Branching on symmetry in a 2-RDM bound: 7 electrons in 6 orbitals of CH₂=CH···H···SCH₃ with H1 1.08 Å from C2 and 2.62 Å from S

The reacting complex CH₂=CH···H···SCH₃, with H1 1.08 Å from C2 and 2.62 Å from S, in a straight line. Its heavy atoms lie in the xy plane. Bond lengths in Å: C2–C3 1.32. We keep 7 electrons in 6 atom-centred combinations of ROHF/6-31G orbitals of the doublet, and freeze the other 34. They are 1 = s(H1), 2 = sp(C2→H1), 3 = pz(C2), 4 = pz(C3), 5 = pz(S), 6 = p(S).

H = Σ h_pq E_pq + ½ Σ (pq|rs)(E_pq E_rs − δ_qr E_ps), where E_pq = a_p†a_q + b_p†b_q, and a and b annihilate up and down electrons. Our bounds are for this finite model, defined by these rounded integrals, with h_pq = h_qp, (pq|rs) = (qp|rs) = (rs|pq) and all others zero. All energies are in millihartree.
h11 = −2076, h22 = −2282, h33 = −2051, h44 = −1561, h55 = −1850, h66 = −1880, h12 = −437, h16 = 46, h26 = −16, h34 = −123, h35 = −1, h45 = 1
(11|11) = 834, (11|22) = 502, (11|33) = 379, (11|44) = 230, (11|55) = 202, (11|66) = 224, (22|22) = 811, (22|33) = 612, (22|44) = 316, (22|55) = 151, (22|66) = 160, (33|33) = 608, (33|44) = 330, (33|55) = 139, (33|66) = 145, (44|44) = 609, (44|55) = 114, (44|66) = 116, (55|55) = 469, (55|66) = 420, (66|66) = 475
(12|12) = 13, (13|13) = 4, (16|16) = 2, (23|23) = 68, (24|24) = 1, (34|34) = 6, (56|56) = 26
(11|12) = 20, (11|16) = 2, (11|26) = 4, (11|34) = −7, (11|35) = 1, (22|12) = −1, (22|16) = 3, (22|26) = 2, (22|34) = −20, (22|35) = −1, (33|12) = −12, (33|16) = 1, (33|26) = 1, (33|34) = −13, (33|35) = −1, (44|12) = −7, (44|16) = −1, (44|26) = 2, (44|34) = −13, (55|16) = 7, (55|26) = −4, (55|35) = −1, (66|12) = −1, (66|16) = 7, (66|26) = −5, (66|35) = −1
(12|16) = 1, (12|26) = 1, (12|34) = 1, (13|23) = 3, (13|56) = −1, (14|23) = 1, (15|23) = 1, (15|56) = 1, (23|24) = −6, (23|36) = −1, (23|56) = −1

We want a narrow window on the energy E of the lowest doublet. Does symmetry help more than further positivity conditions? The variational 2-RDM (two-electron reduced density matrix) lower bound, or bootstrap, is a semidefinite program. Its unknowns are the one- and two-body moments (expectation values), and it minimizes ⟨H⟩ under conditions that the true state meets. The moments that it finds, the minimizer, need not be those of any state. They can be taken real, and averaged over spin rotations and the changes of orbitals' signs that leave H unchanged. For an open shell, averaging over rotations makes the program smaller but the bound weaker. We start with the sum rules ⟨N⟩ = 7, ⟨E_pq N⟩ = 7⟨E_pq⟩ and ⟨S²⟩ = ¾, and with ⟨O†O⟩ ≥ 0 for every O that removes two electrons (the P condition), adds two (Q) or moves one (G). Our plan from the start is to branch on a symmetry. In the first step we compare that with some cheap conditions, and then we set a target for the gap. At each later step we try further conditions, going on to larger ones, up to a limit, if none gains much. We shortlist them by their results, and from that list keep the cheapest that meets the target, or else the cheapest that gains at least nine tenths as much as the best.

For orbital 1, say, α1 = a1†a1, β1 = b1†b1, α1′ = 1 − α1, n1 = E11, q1 = n1 − 1, S1 is its spin, and s1 projects on single occupation. A configuration lists the number of electrons in each orbital. The upper bound comes from a trial state, here the lowest doublet eigenvector, at −9033.978. Its main configurations, with their weights rounded down, are 111121 40.3%, 021121 18.1%, 201121 10.8%, 112021 8.8%, 110221 8.4%, 020221 4.5%. Numbers are computed in floating point unless they are called proved. Proved bounds are rounded outwards. Unproved energies and gains can be off by 1 in their last digit, as we round them so that they add up. Working uses the printed numbers, an expectation value given without working uses the unrounded moments, and a 0 may be a small number rounded.

Step 1. P, Q and G give −9036.167, which leaves a gap of 2.189. We show a few of the moments, rounded, in units of 10⁻⁴. We mostly pick ones that differ a lot from the trial state's, or that a test below depends on.
moment | meaning | trial state | minimizer
S1·S2 | spin correlation of s(H1) and sp(C2→H1) | −4309 | −4358
S1·S6 | spin correlation of s(H1) and p(S) | −54 | −172
S2·S3 | spin correlation of sp(C2→H1) and pz(C2) | 181 | 248
S3·S6 | spin correlation of pz(C2) and p(S) | 11 | 54
S4·S6 | spin correlation of pz(C3) and p(S) | −11 | 71
E61 | an electron from s(H1) to p(S) | −845 | −903
E32E42 | electrons from sp(C2→H1) to pz(C2) and from sp(C2→H1) to pz(C3) | 56 | 253
Against the trial state, the minimizer changes the terms of H that move no electrons by −3.75. Among the others, it saves most on moving an electron from s(H1) to p(S) (−0.79).

To find the numbered tests, we scan thousands of simple inequalities at the minimizer, and pick a few that it breaks, favouring short ones with a large estimated gain. For contrast, we sometimes add one that it meets.

(1) An odd number of electrons in s(H1), sp(C2→H1) and p(S) leaves a net spin. With Y = q1 + q2 + q6 and T = S1 + S2 + S6, Y + 2Tz is odd, so its square is at least 1, and averaging over rotations gives 3Y² + 4T² ≥ 3.
⟨Y²⟩ = ⟨3 − s1 − s2 − s6 + 2 q1q2 + 2 q1q6 + 2 q2q6⟩ = 30000 − 5854 − 5854 − 9893 + 2(−4106) + 2(−43) + 2(−36) = 29
⟨T²⟩ = ⟨¾ s1 + ¾ s2 + ¾ s6 + 2 S1·S2 + 2 S1·S6 + 2 S2·S6⟩ = ¾(5854) + ¾(5854) + ¾(9893) + 2(−4358) + 2(−172) + 2(40) ≈ 7221
⟨3Y² + 4T² − 3⟩ = 3(29) + 4(7221) − 30000 = −1029, which is impossible. The trial state gives 110.

Erdahl's T1 condition is ⟨O†O + OO†⟩ ≥ 0 for any sum O of products of three annihilators. The three-body terms cancel. T2 is like T1, but for products of a creator followed by two annihilators. Braces limit O to some orbitals. We can ask that a few orbitals have a positive reduced density matrix, with only the electron numbers and spins that the other orbitals can complete. Its higher moments are new unknowns, shared with any other condition on those orbitals.
A condition's cost is its number of Lagrange multipliers: one for an equation or inequality, and r(r + 1)/2 for each spin block with r rows, which makes 2034 for P, Q and G. Its least eigenvalue is that of its matrix at the current minimizer, in the moments' units, with a row for each distinct product of operators. Its gain is the rise in the bound when we add it and solve again. A density matrix has a row for each allowed state. Higher moments are chosen to make the least eigenvalue as large as possible, even where kept conditions share them.
To search for good orbitals for a type of condition, we estimate the gains of many choices, solve with up to three of the most promising, and list the best. Other candidates may just take the orbitals of a numbered test. In all we solve with 10 conditions, and list 5.
condition | cost | least eigenvalue | gain
(1) for every choice of orbitals | 20 | – | 0.084
density matrix of {2,3,4} | 104 | −2.1 | 0.665
density matrix of {1,2,6} | 104 | −5.1 | 0.190
T1 on {1,2,3,4} | 220 | −25 | 0.814
T2 on {2,3,4} | 423 | −22 | 0.231

Now consider symmetry. Every term of H changes the number of electrons in {1,2,6} by an even amount, so an eigenstate can be taken to have a definite parity there, which is that of the number of singly occupied orbitals.
{1,2,6} is odd in the trial state, which requires four inequalities. The minimizer does worst on 1 − s1 + s2 − s6 ≥ 0, with ⟨1 − s1 + s2 − s6⟩ = 10000 − 5854 + 5854 − 9893 = 107, which passes this test.

We can add the density matrix of such a set with both parities, or branch: solve once with only its even states and once with only its odd ones, and take the lower of the two bounds.
orbitals | both parities | even | odd | gain
{1,2,6} | −9035.977 | −9027.469 | −9035.870 | 0.297
As planned, we branch on {1,2,6}, which gains less than the best of the conditions above, even though we put a low cap on their cost. The density matrix with both parities already gives 0.190 of that gain. Adding all of T1 instead would gain 1.918 at a cost of 2695. The even branch is already above the trial state, so only the odd one needs more work, and its gap is 1.892. We set a target of 0.4. From now on, a density matrix keeps only the states that can occur in that branch.

Step 2.
moment | meaning | trial state | minimizer
S1·S4 | spin correlation of s(H1) and pz(C3) | 179 | 244
S2·S3 | spin correlation of sp(C2→H1) and pz(C2) | 181 | 252
S3·S4 | spin correlation of pz(C2) and pz(C3) | −5222 | −5250
E61 | an electron from s(H1) to p(S) | −845 | −874
E32E42 | electrons from sp(C2→H1) to pz(C2) and from sp(C2→H1) to pz(C3) | 56 | 267

(2) Let T = S1 + S2 + S6, the spin of s(H1), sp(C2→H1) and p(S), and R = S − T. They must couple to spin ½, so T·S = ½(S² + T² − R²) is 0 if T² = 0, and otherwise has these ranges: T² = ¾, −¼ to ¾; T² = 2, −½ to 1; T² = 15/4, −¾ to 5/4. So T² − T·S ≥ 0.
⟨T·R⟩ = ⟨S1·S3 + S1·S4 + S1·S5 + S2·S3 + S2·S4 + S2·S5 + S3·S6 + S4·S6 + S5·S6⟩ = −2.3
With T·S = T² + T·R, ⟨T² − T·S⟩ = ⟨−T·R⟩ = 2.3, so it holds. The trial state gives 22.7.

(3) This tests the amplitude for moving two electrons from sp(C2→H1) and pz(C2) to s(H1) and pz(C3) with the T1 operators u = b2a3a4, v = a1a4b4 and w = a2b3a4, writing (u,v) for ⟨u†v + vu†⟩.
(u,u) = ⟨β2α3α4 + β2′α3′α4′⟩ = ⟨¼ + ¼ q2q3 + ¼ q2q4 + ¼ q3q4 − ⅓ S2·S3 − ⅓ S2·S4 + ⅓ S3·S4⟩ = 2500 + ¼(−217) + ¼(215) + ¼(−2995) − ⅓(252) − ⅓(−251) + ⅓(−5250) ≈ 0.4
(v,v) = ⟨α1α4β4 + α1′α4′β4′⟩ = ⟨½ − ½ s4 + ½ q1q4⟩ = 5000 − ½(7004) + ½(−195) = 1400.5
(w,w) = ⟨α2β3α4 + α2′β3′α4′⟩ = ⟨¼ + ¼ q2q3 + ¼ q2q4 + ¼ q3q4 − ⅓ S2·S3 + ⅓ S2·S4 − ⅓ S3·S4⟩ = 2500 + ¼(−217) + ¼(215) + ¼(−2995) − ⅓(252) + ⅓(−251) − ⅓(−5250) ≈ 3333
(u,v) = ⟨a1†b4†b2a3⟩ = ⟨⅙ E12E43 + ⅓ E42E13⟩ = ⅙(8584) + ⅓(−4557) ≈ −88
(u,w) = ⟨−a2†b3†b2a3⟩ = ⟨⅔ S2·S3⟩ = ⅔(252) = 168
(v,w) = ⟨−a1†b4†b3a2⟩ = ⟨−⅓ E12E43 − ⅙ E42E13⟩ = −⅓(8584) − ⅙(−4557) ≈ −2102
For O = 8u − v − w, (O,O) = 64(0.4) + 1400.5 + 3333 − 16(−88) − 16(168) + 2(−2102) ≈ −725, which is impossible. The trial state gives 144.

(4) This tests the amplitude for moving two electrons from sp(C2→H1) to pz(C2) and pz(C3) with the T2 operators u = E23a4, v = E24a3 and w = E32a3.
(u,u) = ⟨½ − ½ q2q3 − ½ q2q4 + ½ q3q4 − 2 S2·S3⟩ = 5000 − ½(−217) − ½(215) + ½(−2995) − 2(252) = 2999.5
(v,v) = ⟨½ − ½ q2q3 − ½ q2q4 + ½ q3q4 − 2 S2·S4⟩ = 5000 − ½(−217) − ½(215) + ½(−2995) − 2(−251) = 4005.5
(w,w) = ⟨½ + ½ q3 + ½ s3 − 2 S2·S3⟩ = 5000 + ½(13) + ½(7002) − 2(252) = 8003.5
(u,v) = ⟨−¼ + ¼ q2q3 + ¼ q2q4 − ¼ q3q4 + S2·S3 + S2·S4 − S3·S4⟩ = −2500 + ¼(−217) + ¼(215) − ¼(−2995) + 252 + (−251) − (−5250) ≈ 3499
(u,w) = ⟨−½ E32E42⟩ = −½(267) = −133.5
(v,w) = ⟨E32E42⟩ = 267
For O = 18u − 16v + w, (O,O) = 324(2999.5) + 256(4005.5) + 8003.5 − 576(3499) + 36(−133.5) − 32(267) = −23524.5, which is impossible. The trial state gives 17479.

Three sets in braces give the orbitals for each of O's three factors. Doublet or quartet limits O to that spin.
We solve with 14 conditions, and list 8.
condition | cost | least eigenvalue | gain
(2) alone | 1 | – | 0.000
(4) with any coefficients | 6 | −42 | 0.165
quartet T2 on {2,3,4} | 45 | −9.3 | 0.116
quartet T2 on {1,2,3,4}†{2,4}{3,4} | 78 | −14 | 0.196
T1 on {1,3,4}{2,3,4}{2,3,4} | 163 | −25 | 0.915
T1 on {1,2,3,4} | 220 | −25 | 0.935
T2 on {1,2,4}†{2,3,4}{2,3,4} | 423 | −30 | 0.702
T2 on {2,3,4} | 423 | −25 | 0.299
We keep T1 on {1,3,4}{2,3,4}{2,3,4}, and the gap falls to 0.977.

Step 3.
moment | meaning | trial state | minimizer
q2q3 | excess electrons in sp(C2→H1) times excess electrons in pz(C2) | −196 | −239
S2·S3 | spin correlation of sp(C2→H1) and pz(C2) | 181 | 208
S3·S6 | spin correlation of pz(C2) and p(S) | 11 | −160
S4·S6 | spin correlation of pz(C3) and p(S) | −11 | 157
E61 | an electron from s(H1) to p(S) | −845 | −906

(5) This tests the amplitude for moving an electron from sp(C2→H1) to p(S) with the T1 operators u = a1a2b3, v = b1a2a3, w = a1b3a6 and x = a2b2a4.
(u,u) = ⟨α1α2β3 + α1′α2′β3′⟩ = ⟨¼ + ¼ q1q2 + ¼ q1q3 + ¼ q2q3 + ⅓ S1·S2 − ⅓ S1·S3 − ⅓ S2·S3⟩ = 19
(v,v) = ⟨β1α2α3 + β1′α2′α3′⟩ = ⟨¼ + ¼ q1q2 + ¼ q1q3 + ¼ q2q3 − ⅓ S1·S2 − ⅓ S1·S3 + ⅓ S2·S3⟩ = 3033
(w,w) = ⟨α1β3α6 + α1′β3′α6′⟩ = ⟨¼ + ¼ q1q3 + ¼ q1q6 + ¼ q3q6 − ⅓ S1·S3 + ⅓ S1·S6 − ⅓ S3·S6⟩ = 2640
(x,x) = ⟨α2β2α4 + α2′β2′α4′⟩ = ⟨½ − ½ s2 + ½ q2q4⟩ = 2218
(u,v) = ⟨−a1†b3†b1a3⟩ = ⟨⅔ S1·S3⟩ = −145
(u,w) = ⟨a6†a2 − a6†a2α1 − a6†a2β3⟩ = ⟨−⅙ E62q1 − ⅓ E62q3 + ⅙ E12E61 − ⅙ E32E63⟩ = −209
(u,x) = ⟨a4†b2†b3a1⟩ = ⟨⅙ E21E43 + ⅓ E41E23⟩ = 86
(v,w) = 0
(v,x) = ⟨−a4†b2†b1a3⟩ = ⟨−⅓ E21E43 − ⅙ E41E23⟩ = −2380
(w,x) = 0
For O = 18u + 2v + w + x, (O,O) = 324(19) + 4(3033) + 2640 + 2218 + 72(−145) + 36(−209) + 36(86) + 4(0) + 4(−2380) + 2(0) = −1242, which is impossible. The trial state gives 1379. Mixing in 1242/2621 ≈ 47% of the trial state would repair it, so alone it can close at most that much of the gap.

A triangle inequality says that the probabilities of an occupation pattern on three spin orbitals and of its opposite have a nonnegative sum.
We solve with 12 conditions, and list 9.
condition | cost | least eigenvalue | gain
(5) alone | 1 | – | 0.065
(5) with any coefficients | 10 | −6.9 | 0.194
T2 on {1,2,6}†{4}{3,4} | 51 | −16 | 0.029
T1 on {1,2}{1,6}{3,4} | 126 | −16 | 0.430
T1 on {1,2,3,6} | 220 | −7.6 | 0.178
T1 on {1,2,3,4} | 220 | −3.8 | 0.020
density matrices of {1,2,3}, {1,2,4} and {2,3,4} | 301 | −0.27 | 0.640
all triangle inequalities | 440 | 0.94 | 0.000
quartet T2 on {1,2,3,4,6}†{1,3,4}{2,3,4} | 465 | −8.9 | 0.152
The last addition has cut the gain of T1 on {1,2,3,4} from 0.935 to 0.020. We keep the density matrices of {1,2,3}, {1,2,4} and {2,3,4}, and the gap falls to 0.337.

T2′ extends T2 by letting each of its two squares add its own single annihilators, on any of the same orbitals, to O.
That meets the target. Without branching, the same additions and the density matrix of {1,2,6} with both parities would leave 0.468. For comparison, the odd branch would leave 0.244 with all of T1 at a cost of 2695, or 0.021 with all of T2′ at a cost of 30201.

For the member of the multiplet with Sz = S, which S₊ annihilates, instead of the average over rotations, P, Q and G alone would cost 5772 and leave an energy gap of 1.889.

For the conditions that we kept, the Lagrange multipliers write H as a constant plus terms with nonnegative expectation values (a sum-of-squares certificate, too long to print). Rounding them and the trial state, checking in exact arithmetic and rounding the result outwards proves that the even branch is at least −9027.470, and that −9034.316 ≤ E ≤ −9033.978.
Evaluating the certificate in the trial state shows where the remaining gap is, rounded so as to add up: 0.015 in P, 0.014 in Q, 0.195 in G, 0.022 in the density matrix of {1,2,6}, 0.022 in T1 on {1,3,4}{2,3,4}{2,3,4} and 0.069 in the density matrices of {1,2,3}, {1,2,4} and {2,3,4}.